The magnetization curve of a spin-½ Heisenberg strip with four sites, two pentagons and two hexagons per cell

Each cell n ∈ ℤ has spins aₙ, bₙ, cₙ and dₙ of length ½ (ħ = 1), and

H = H₀ − h Sᶻ_total, with H₀ = Σₙ [aₙ·bₙ + bₙ·cₙ + aₙ·dₙ + dₙ·cₙ₊₁ + cₙ·aₙ₊₁ + dₙ·dₙ₊₁].

Bound M, the ground state's Sᶻ per cell, for h ≥ 0.

Bounds on energies, M and h are rounded outwards (lower ones down, upper ones up). Widths come from the printed bounds.

Let e(h) be the ground-state energy per cell. At h = 1.25, the translates of

K = a₂·b₂ + b₂·c₂ + a₂·d₂ + d₁·c₂ + c₁·a₂ + d₁·d₂ − 1.25 aᶻ₂ − 1.25 bᶻ₂ − 0.3 cᶻ₁ − 0.95 cᶻ₂ − 0.8 dᶻ₁ − 0.45 dᶻ₂

add up to H. The lowest sectors of K begin at −1.663 for total Sᶻ = −1 (15 states), −2.800 for 0 (20), −2.796 for 1 (15) and −2.237 for 2 (6). So e(1.25) ≥ −2.800.

Below, L ≤ e comes in the same way from clusters of up to ten spins, with the best added operator that cancels between translates. These are separate certificates, which are not printed, and L(1.25) = −2.439 improves on the bound from K. A matrix-product state with ⟨H₀⟩ ≤ ε and magnetization m (both rounded safely) gives e ≤ U = ε − hm, rounded up. Reversing all spins shows that M ≥ 0 for h > 0. A ground state at h is a trial state at h′, so (h′ − h)M ≤ U(h) − L(h′), and the best h′ on each side gives the last column. A cluster certificate proves M = 2 for h > 3.225.

h | ε | m | U | L | proved M
0 | −1.972 | 0 | −1.972 | −2.074 | within ±0.30
0.25 | −1.9597 | 0.0546 | −1.9733 | −2.085 | 0 to 0.43
0.5 | −1.8503 | 0.3333 | −2.0169 | −2.12 | 0 to 0.56
0.75 | −1.8503 | 0.3333 | −2.1002 | −2.19 | 0.03 to 0.68
1 | −1.6869 | 0.5079 | −2.1948 | −2.292 | 0.14 to 0.88
1.25 | −1.4684 | 0.7031 | −2.3472 | −2.439 | 0.31 to 1.00
1.5 | −1.2647 | 0.8521 | −2.5428 | −2.634 | 0.50 to 1.10
1.75 | −1.0252 | 1 | −2.7752 | −2.857 | 0.67 to 1.19
2 | −1.0252 | 1 | −3.0252 | −3.096 | 0.78 to 1.37
2.25 | −0.3752 | 1.3019 | −3.3044 | −3.367 | 0.89 to 1.70
2.5 | 0.3414 | 1.6145 | −3.6948 | −3.749 | 1.31 to 1.75
2.75 | 0.5149 | 1.6806 | −4.1067 | −4.162 | 1.47 to 1.79
3 | 0.7612 | 1.766 | −4.5368 | −4.577 | 1.57 to 1.86
3.25 | 1.5 | 2 | −5 | −5 | 2

The trial states stay at m ≈ 1/3 (1/6 of saturation) from h = 0.5 to 0.75, but with U − L up to 0.1031 there, M is held only loosely. The trial state at h = 0.5 has, averaged over n, ⟨aᶻₙ⟩ = 0.044, ⟨bᶻₙ⟩ = 0.147, ⟨cᶻₙ⟩ = 0.044, ⟨dᶻₙ⟩ = 0.098, ⟨aₙ·bₙ⟩ = −0.363, ⟨bₙ·cₙ⟩ = −0.363, ⟨aₙ·dₙ⟩ = −0.278, ⟨dₙ·cₙ₊₁⟩ = −0.278, ⟨cₙ·aₙ₊₁⟩ = −0.346 and ⟨dₙ·dₙ₊₁⟩ = −0.224.

The trial states stay at m ≈ 1 (1/2 of saturation) from h = 1.75 to 2, but with U − L up to 0.0818 there, M is held only loosely. The trial state at h = 1.75 has, averaged over n, ⟨aᶻₙ⟩ = 0.248, ⟨bᶻₙ⟩ = 0.407, ⟨cᶻₙ⟩ = 0.173, ⟨dᶻₙ⟩ = 0.172, ⟨aₙ·bₙ⟩ = −0.028, ⟨bₙ·cₙ⟩ = −0.097, ⟨aₙ·dₙ⟩ = −0.175, ⟨dₙ·cₙ₊₁⟩ = −0.285, ⟨cₙ·aₙ₊₁⟩ = −0.269 and ⟨dₙ·dₙ₊₁⟩ = −0.172.

At h = 0.75, the rows 0 and 1.25 give (−2.074 + 2.1002)/0.75 ≤ M ≤ (−2.1002 + 2.439)/0.5. That interval depends on the cluster (a run of sites in the order a₁, b₁, c₁, d₁, a₂, …) as follows. The row c₁…d₂ beats the −2.800 of K on the same cluster, because K has only simple weights and no other added operator.

best of up to three clusters of each length, by the sum of both L | L(0) | L(1.25) | M(0.75) | width, as a part of saturation | time
c₁…d₂ | −2.384 | −2.724 | 0 to 1.25 | 63% | 0.1 s
c₁…a₃ | −2.206 | −2.625 | 0 to 1.05 | 53% | 0.2 s
b₁…a₃ | −2.205 | −2.585 | 0 to 0.97 | 49% | 0.5 s
a₁…a₃ | −2.17 | −2.521 | 0 to 0.85 | 43% | 2 s
first table (up to 10 spins) | −2.074 | −2.439 | 0.03 to 0.68 | 33% | 6 s

The rounded table can't prove an exactly flat plateau, but it limits how wide one can be. A state of magnetization M has ⟨H₀⟩ ≥ L + hM for every row of the first table. To be a ground state it must lie at or below every trial energy, which is possible only between the fields listed here for chosen values of M.

M | ⟨H₀⟩ ≥ | lowest h | highest h
0 | −2.074 | 0 | (−1.8503 + 2.074)/0.3333 ≤ 0.68
1/3 | −1.94 | (−1.94 + 1.972)/(1/3) ≥ 0.09 | (−1.4684 + 1.94)/(0.7031 − 1/3) ≤ 1.28
1 | −1.096 | (−1.096 + 1.4684)/(1 − 0.7031) ≥ 1.25 | (0.3414 + 1.096)/(1.6145 − 1) ≤ 2.34